One electron on the bare nuclei of C₃H₃F₃O (SMILES FC(F)(F)C1CO1)

The 10 nuclei of C₃H₃F₃O are fixed by this idealized Z-matrix, in bohr and degrees:
F1
C2 F1 2.55
F3 C2 2.55 F1 108
F4 C2 2.55 F1 108 F3 −115
C5 C2 2.8 F1 110 F3 125
C6 C5 2.85 C2 122 F1 −90
O7 C6 2.7 C5 58 C2 −105
H8 C5 2.05 C2 112 F1 60
H9 C6 2.05 C5 119 O7 105
H10 C6 2.05 C5 118 O7 −105
One nonrelativistic electron in ℝ³ has H = −½Δ − Σ Zᵢ/rᵢ in atomic units. We enclose the deepest levels of this ion, C₃H₃F₃O⁵⁵⁺.

Bounds are rounded outwards (lower ones down, upper ones up). Percentages come from the printed numbers.

Near a nucleus Z, the other 9 attract by Φ + U₁ + U₂ + …, where the multipole Uₗ has the angular mean square (Mₗrˡ)²/(2l+1), so M₁ is the field. Its 1s level should be near e = −Z²/2 − Φ. Distances are shown rounded, but all sums use them unrounded.
F1: Φ = 6/2.55 + 2×9/4.13 + 6/4.38 + 6/6.20 + 8/6.80 + 1/4.95 + 1/6.40 + 1/7.57 ≈ 10.718, so e ≈ −51.218. The fields, 0.92 from C2, 0.53 from F3, 0.53 from F4, 0.31 from C5 and 5 more, combine to M₁ = 2.33; M₂ = 0.539 and M₃ = 0.150.
F3: Φ = 9/4.13 + 6/2.55 + 9/4.09 + 6/4.49 + 6/5.50 + 8/5.30 + 1/6.25 + 1/5.04 + 1/7.51 ≈ 11.162, so e ≈ −51.662. The fields, 0.92 from C2, 0.54 from F4, 0.53 from F1, 0.30 from C5 and 5 more, combine to M₁ = 2.30; M₂ = 0.502 and M₃ = 0.145.
F4: Φ = 9/4.13 + 6/2.55 + 9/4.09 + 6/4.38 + 6/6.97 + 8/5.86 + 1/4.93 + 1/7.66 + 1/8.59 ≈ 10.780, so e ≈ −51.280. The fields, 0.92 from C2, 0.54 from F3, 0.53 from F1, 0.31 from C5 and 5 more, combine to M₁ = 2.34; M₂ = 0.535 and M₃ = 0.148.
O7: Φ = 9/6.80 + 6/4.70 + 9/5.30 + 9/5.86 + 6/2.69 + 6/2.7 + 1/4.08 + 1/4.06 + 1/4.05 ≈ 11.020, so e ≈ −43.020. The fields, 0.83 from C5, 0.82 from C6, 0.32 from F3, 0.27 from C2 and 5 more, combine to M₁ = 2.20; M₂ = 0.411 and M₃ = 0.117.

Cutting space into disjoint balls and their exterior, with Neumann conditions, lowers every level. For a nucleus alone in a ball of radius d, the slopes of hydrogen's regular s and p solutions at Zd give floors, in units of Z²: F (d = 1) has its first two levels above −0.501×81 and −0.149×81; O (d = 0.7) has its first two levels above −0.503×64 and −0.181×64; C (d = 0.7) has no level under −0.522×36; H (d = 0.5) has no level under −3.056. In C2's ball the others attract by at most Σ Z/(distance − 0.7) ≈ 3×9/1.85 + 6/2.1 + 6/4.24 + 8/4.004 + 1/3.34 + 1/4.66 + 1/5.96, which rounds up to 21.6. The exterior's potential is harmonic, so it is lowest on some ball's surface. For each ball, here are that attraction, the floors under its first two levels, and the floor under the potential on its surface.
ball | others | first | second | surface
F1 | 14.6 | −55.2 | −26.7 | −23.6
C2 | 21.6 | −40.4 | – | −30.2
F3 | 15.2 | −55.8 | −27.3 | −24.2
F4 | 14.7 | −55.3 | −26.8 | −23.7
C5 | 18.3 | −37.1 | – | −26.9
C6 | 15.0 | −33.8 | – | −23.6
O7 | 13.6 | −45.8 | −25.2 | −25.1
H8 (the worst H) | 15.5 | −18.6 | – | −17.5
So at most 4 levels lie under ρ = −40.4, set by C2's first level, and the ground energy is at least −55.8, against −1568 for the united atom. The balls tried give no ρ a full hartree above the 1s levels of C, so those aren't enclosed.

With that count, Temple's lower bound lies about σ²/(−40.4 − e) under the energy of a trial function with variance σ². A plain 1s has σ² ≈ M₁²/Z² + 9M₂²/2Z⁴ + 45M₃²/Z⁶. The factor 1 + Σ Uₗ(1/(lZ²) + r/((l+1)Z)), over l ≤ L, cancels those multipoles and gains about 9M₁²/4Z⁴ + 15M₂²/2Z⁶ + 525M₃²/8Z⁸.
F1: σ² ≈ 2.33²/81 + 0.539²/1458 + 0.150²/11810 ≈ 0.067, and with every remainder bounded it is at most 0.068, costing 0.068/10.8 = 0.0063. Polarizing gains 0.0019 + 4.1×10⁻⁶ + 3.4×10⁻⁸, and leaves σ² ≤ 0.00032, 3.0×10⁻⁵, 2.6×10⁻⁵ for L = 1, 2, 3.
F3: σ² ≈ 2.30²/81 + 0.502²/1458 + 0.145²/11810 ≈ 0.065, and with every remainder bounded it is at most 0.066, costing 0.066/11.3 = 0.0058. Polarizing gains 0.0018 + 3.6×10⁻⁶ + 3.2×10⁻⁸, and leaves σ² ≤ 0.00029, 2.8×10⁻⁵, 2.5×10⁻⁵ for L = 1, 2, 3.
F4: σ² ≈ 2.34²/81 + 0.535²/1458 + 0.148²/11810 ≈ 0.068, and with every remainder bounded it is at most 0.068, costing 0.068/10.9 = 0.0062. Polarizing gains 0.0019 + 4.0×10⁻⁶ + 3.3×10⁻⁸, and leaves σ² ≤ 0.00032, 3.0×10⁻⁵, 2.7×10⁻⁵ for L = 1, 2, 3.
O7: σ² ≈ 2.20²/64 + 0.411²/910 + 0.117²/5825 ≈ 0.076, and with every remainder bounded it is at most 0.076, costing 0.076/2.62 = 0.029. Polarizing gains 0.0027 + 4.8×10⁻⁶ + 5.4×10⁻⁸, and leaves σ² ≤ 0.00036, 5.6×10⁻⁵, 5.3×10⁻⁵ for L = 1, 2, 3.

Lehmann's method treats the 4 functions together: if (H−λ)(H−ρ) is negative on the span of m of them, m levels lie between λ and ρ. Terms between sites are bounded by Cauchy–Schwarz. This and Ritz's upper bounds take 0.4 s of interval arithmetic. The table has each level's enclosure without polarization, its widths before rounding as L grows, and the best enclosure.
level | near | L=0 | widths at L=1, 2, 3 | best | width/Φ
1 | F3 | [−51.6675, −51.6616] | 2×10⁻⁵, 2×10⁻⁶, 2×10⁻⁶ | [−51.663441, −51.663438] | 3×10⁻⁵%
2 | F4 | [−51.2858, −51.2795] | 3×10⁻⁵, 2×10⁻⁶, 2×10⁻⁶ | [−51.281393, −51.281390] | 3×10⁻⁵%
3 | F1 | [−51.2239, −51.2175] | 3×10⁻⁵, 2×10⁻⁶, 2×10⁻⁶ | [−51.219470, −51.219467] | 3×10⁻⁵%
4 | O7 | [−43.049, −43.019] | 0.0001, 2×10⁻⁵, 2×10⁻⁵ | [−43.02255, −43.02252] | 0.0003%

The F levels spread over at least 0.443, from F3 up to F1. To more digits O7's e is in [−43.0198573, −43.0198572], so level 4 lies between 0.00266 and 0.00270 below it. The balls' −55.8 was 8.0% too low.